The best shape of cluster for the mass-imbalanced Hubbard model on the NbO net at n = 1

Spin-½ electrons move on an infinite three-dimensional lattice with sites A, B and C in each cell. Each cell's bonds, with the far end's cell offset in brackets, are B–A(1,0,0), C–A(1,0,0), A–B(0,1,0), C–B(0,1,0), A–C(0,0,1), B–C(0,0,1). Each site has four bonds.

  H = Σ_bonds [−t↑ T↑_ij − t↓ T↓_ij] + Σ_sites (U/2) q_i²,

with T↑_ij = c†_i↑ c_j↑ + h.c., T↓_ij = c†_i↓ c_j↓ + h.c. and q_i = n_i − 1. Here t↑ = 1, t↓ = 0.4 and U = 12. There is n = 1 electron per site, with any magnetization, and e is the ground-state energy per site.

Which of these clusters of seven sites gives the highest lower bound on e? Sites are named by position, so B100 is site B of cell (1,0,0).
  (a) A000 B000 A001 B001 C001 C002 B011
  (b) A000 B000 C000 C001 B010 B011 A101
  (c) A000 A001 B001 C001 B011 A101 A111
  (d) A000 B000 C001 B010 C011 A100 A111
  (e) A000 B000 C001 B010 B011 A100 A111
  (f) A000 B000 C000 C001 B010 B011 C011
  (g) A000 B000 A001 C001 B011 A101 A111
  (h) A000 B000 C001 B010 B011 A101 B111
  (i) A000 B000 C000 C001 B010 B011 A100

Bounds are rounded outwards (lower ones down, upper ones up), and a tiny safety margin can shift even round values. Gaps come from the printed numbers.

Averaging a ground state over the lattice's symmetries keeps its energy and gives equivalent terms equal means. All sites are equivalent. So if a cluster operator h has the same total coefficient, for each type of term, as one cell of H − μ Σ q_i, then 3e = ⟨h⟩, which is at least the lowest level λ of h over all sectors of particle number and Sᶻ. Each bound has its own best μ, and a cluster's means refer to a mixture of the lowest states of h with the right density. A cell has six bonds, so with the sites numbered as listed, equal weights are:
cluster | bonds | shape | weight of a bond | of a site
(a) | 15 25 36 37 46 57 | tree | 1 | 3/7
(b) | 14 15 24 35 46 47 | tree | 1 | 3/7
(c) | 14 25 36 45 46 57 | tree | 1 | 3/7
(d) | 13 14 23 26 45 57 | path | 1 | 3/7
(e) | 13 14 23 26 35 57 | tree | 1 | 3/7
(f) | 14 15 24 35 46 57 | tree | 1 | 3/7
(g) | 14 24 35 45 46 57 | tree | 1 | 3/7
(h) | 13 14 23 35 36 67 | tree | 1 | 3/7
(i) | 14 15 24 27 35 37 46 | 6-ring, one dangling site | 6/7 | 3/7

Upper bounds come from trial states. Uncorrelated sites, filled at random so as to minimize just the on-site terms, have energy 0. A Hartree–Fock state in a doubled cell (local spins up to 0.49, hardly any net spin) gives e ≤ −0.1856. Separate rods holding 13/18 of the bonds, in matrix-product states of bond dimension 50, give e ≤ −0.1411. A gap is the distance from a lower bound to −0.1856, relative to the energy 0.1856 gained over the uncorrelated sites.

Each bound is at its best μ. N lists the particle numbers in one optimal mixture, with uncertified probabilities.
cluster | equal weights | optimized weights | gap | N | seconds
(a) | −0.5121 | −0.3518 | 90% | 6 (0.016), 7 (0.968), 8 (0.016) | 6
(b) | −0.4822 | −0.2683 | 45% | 6 (0.01), 7 (0.98), 8 (0.01) | 4
(c) | −0.5099 | −0.3211 | 73% | 6 (0.013), 7 (0.974), 8 (0.013) | 6
(d) | −0.5246 | −0.4495 | 142% | 6 (0.026), 7 (0.948), 8 (0.026) | 3
(e) | −0.5233 | −0.3371 | 82% | 7 | 4
(f) | −0.4846 | −0.3375 | 82% | 7 | 3
(g) | −0.4744 | −0.2608 | 41% | 7 | 4
(h) | −0.5081 | −0.2641 | 42% | 6 (0.03), 7 (0.94), 8 (0.03) | 4
(i) | −0.4369 | −0.3435 | 85% | 7 | 4

Cluster (g) is best after optimization, while with equal weights (i) is best. More bonds do not settle it: (i) has 7, against 6 in (g). Reweighting helps (h) most, by 0.2440.

The weights of (d), at μ = 0, round to
  h = −1.22(T↓_13 + T↓_14)/2 − 0.85(T↓_23 + T↓_45)/2 − 0.33(T↓_26 + T↓_57)/2 − 3.1(T↑_13 + T↑_14)/2 − 2.14(T↑_23 + T↑_45)/2 − 0.76(T↑_26 + T↑_57)/2 + 5.11 q_1² + 4.59(q_2² + q_5²)/2 + 8.34(q_3² + q_4²)/2 − 0.04(q_6² + q_7²)/2.
With 0, 1, 2, … electrons the lowest levels are about 18.00, 11.02, 6.36, 2.92, 0.77, −1.332, −1.349, −1.348, −1.349, −1.332, 0.77, 2.92, 6.36, 11.02, 18.00. The proved minimum gives e ≥ −1.3491/3 = −0.4497. A separate certificate, not shown, has less rounded coefficients, and its own minimum over all particle numbers gives −0.4495.

The weights of (h), at μ = 0, round to
  h = −1.22(T↓_13 + T↓_36)/2 − 0.14(T↓_14 + T↓_67)/2 − 1.04(T↓_23 + T↓_35)/2 − 3.03(T↑_13 + T↑_36)/2 − 0.18(T↑_14 + T↑_67)/2 − 2.79(T↑_23 + T↑_35)/2 + 2.21(q_1² + q_6²)/2 + 0.75(q_2² + q_5²)/2 + 15.05 q_3² − 0.01(q_4² + q_7²)/2.
The levels are about 18.00, 2.38, 1.01, 0.002, −0.46, −0.789, −0.792, −0.792, −0.792, −0.789, −0.46, 0.002, 1.01, 2.38, 18.00. The proved minimum gives e ≥ −0.7921/3 ≥ −0.2641.

For (g), at μ = 0, h is the sum over rows of the coefficient times the average of the operators.
operators | equal share | mean at equal shares (uncertified) | optimized coefficient, rounded
T↑_ij, total −6:
  T↑_14, T↑_24, T↑_46 | 1/2 | 0.33 | −4.01
  T↑_35, T↑_57 | 1/3 | 0.36 | −0.37
  T↑_45 | 1/6 | 0.24 | −1.62
T↓_ij, total −2.4:
  T↓_14, T↓_24, T↓_46 | 1/2 | 0.27 | −1.48
  T↓_35, T↓_57 | 1/3 | 0.32 | −0.23
  T↓_45 | 1/6 | 0.19 | −0.69
q_i², total 18:
  q_1², q_2², q_6² | 3/7 | 0.04 | 1.22
  q_3², q_7² | 2/7 | 0.05 | 0.04
  q_4² | 1/7 | 0.14 | 14.42
  q_5² | 1/7 | 0.11 | 2.32
The levels are about 18.00, 3.01, 0.62, 0.005, −0.36, −0.72, −0.765, −0.782, −0.765, −0.72, −0.36, 0.005, 0.62, 3.01, 18.00. The proved minimum gives e ≥ −0.7824/3 = −0.2608. Equal weights let ⟨T↓_35⟩ exceed ⟨T↓_45⟩ by 0.13, and the optimum brings both to about 0.18.

The gap 0.0752 of (g) splits among the terms of H by the difference of their uncertified means:
term | coefficient per site | mean in the bound | in the best trial state | part of the gap
T↑_ij | −2 | 0.20153 | 0.15348 | 0.096
T↓_ij | −0.8 | 0.17801 | 0.06868 | 0.087
q_i² | 6 | 0.04745 | 0.02937 | −0.108

Two shapes can share H, each adding its own λ. Pairing (g) with (a), (b), (c), (d), (e), (f), (h) or (i) gains nothing at this precision.

Result: −0.2608 ≤ e ≤ −0.1856, a gap of 41%. The lower bound comes from cluster (g), as worked above.

With U set to zero, the optimized bounds become (a) −1.6166, (b) −1.4001, (c) −1.6166, (d) −1.8292, (e) −1.6166, (f) −1.5840, (g) −1.4001, (h) −1.4001 and (i) −1.6166, so now (b), (g) and (h) tie for best.